10 repelling beads joined by 13 springs

Classical beads a to j move in a plane. Each of the springs ab, bc, bd, bj, cd, ce, ch, de, ef, eh, fg, fh, fi has the energy r²/2, and each of the 45 pairs of beads adds −ln r, r being their distance. Springs can cross. Enclose the lowest energy E₀.

Bounds are rounded outwards (lower ones down, upper ones up), the best c down, and energies in other dimensions up. Unless stated otherwise, gaps come from the printed bounds.

For any w > 0, −ln r ≥ m(w) − wr²/2 with m = (1 + ln w)/2, and equality at w = 1/r². Giving each pair a weight w leaves Σ m(w) plus a quadratic form in the positions, with the matrix Ω = L − L(w), where L is the springs' graph Laplacian and L(w) that of the weights. So Ω ⪰ 0 proves E₀ ≥ Σ m(w).

Equal weights. The degrees are 1, 4, 4, 3, 4, 4, 1, 3, 1, 1, and det(λ − L) = λ(λ − 1)³(λ − 5)²(λ⁴ − 13λ³ + 55λ² − 81λ + 22). Its lowest nonzero root, 0.3467, must cover the eigenvalue 10w of L(w), so w = 0.03467 and E₀ ≥ −53.15.

Paths. There are 13, 15, 9, 4, 4 pairs at graph distances D = 1, 2, 3, 4, 5. Try w = c/D². By Cauchy–Schwarz a pair's r² is at most D times the sum of r² along a shortest path, so it loads each spring there by c/D, shared equally among such paths. The loads, divided by c, are
bc ef: 1 + (7/2)/2 + (11/3)/3 + (8/3)/4 + (8/3)/5 = 5.1722
ab bj fg fi: 1 + 3/2 + 2/3 + 1/4 + 2/5 = 3.8167
ch de: 1 + 2/2 + (10/3)/3 + (4/3)/4 + (4/3)/5 = 3.7111
bd fh: 1 + (5/2)/2 + (4/3)/3 + (4/3)/4 + (4/3)/5 = 3.2944
ce: 1 + 1/2 + (7/3)/3 + (4/3)/4 + (4/3)/5 = 2.8778
cd eh: 1 + (1/2)/2 = 1.25
Loads up to 1 keep Ω ⪰ 0, so c ≈ 0.1933. The unrounded c gives m ≈ −0.3217, −1.0148, −1.4203, −1.7079, −1.9311 and E₀ ≥ −46.75. Testing Ω directly allows c = 0.2629, for −39.83.

Free weights. E is convex in the Gram matrix of the beads, so its minimum in 9 dimensions is easy to find, and its unrounded distances give the best w, here rounded down.
pairs | D | r | w | m | r in 2D
ab bj fg fi | 1 | 1.904 | 0.275 | −0.1455 | 1.90
bc ef | 1 | 2.542 | 0.154 | −0.4354 | 2.55
bd fh | 1 | 1.675 | 0.356 | −0.0164 | 1.67
cd eh | 1 | 0.881 | 1.28 | 0.6234 | 0.88
ce | 1 | 1.242 | 0.648 | 0.2831 | 1.23
ch de | 1 | 2.106 | 0.225 | −0.2458 | 2.11
ac cj eg ei | 2 | 4.276 | 0.0546 | −0.9539 | 4.27–4.29
ad dj gh hi | 2 | 3.439 | 0.0845 | −0.7355 | 3.43–3.44
aj gi | 2 | 2.021 | 0.244 | −0.2053 | 2.02
be cf | 2 | 3.779 | 0.07 | −0.8296 | 3.78
bh df | 2 | 4.648 | 0.0462 | −1.0374 | 4.66
dh | 2 | 2.981 | 0.112 | −0.5946 | 2.99
ae cg ci ej | 3 | 5.486 | 0.0332 | −1.2026 | 5.49
ah dg di hj | 3 | 6.343 | 0.0248 | −1.3485 | 6.34–6.36
bf | 3 | 6.319 | 0.025 | −1.3444 | 6.32
af bg bi fj | 4 | 7.997 | 0.0156 | −1.5802 | 8.00
ag ai gj ij | 5 | 9.653 | 0.0107 | −1.7688 | 9.55–9.77
Ω has the diagonal 0.247, 2.768, 1.447, 0.762, 1.447, 2.768, 0.247, 0.762, 0.247, 0.247, and exact elimination finds only the positive pivots 0.247, 0.639, 0.699, 0.450, 0.185, 0.489, 0.004, 0.009, 0.0006. So E₀ ≥ −36.889. Weights of 14 digits (0.01 s) give −36.83781, and with the best of 150 descents in 2D,
−36.83781 ≤ E₀ ≤ −36.83716.

Relative to the spring energy, which the virial theorem fixes at 22.5, the gap is 73% with equal weights, 44% with paths, 13% with the best c and 0.0029% with free weights. The relaxed optimum spans 4 dimensions (numerically), with Σx² = 116, 2.04, 2.04, 0.0231 along its principal axes. The trial has Σx² = 116, 4.08. Of the gap, from unrounded values, 0.1% is the quadratic form Ω, and the tangents lose 99.9%, led by the rows of ag (75.0%), ce (5.9%) and cd (5.7%). The best energies found in 1D (−32.0870) and in 3D (−36.8377) obey the same bound.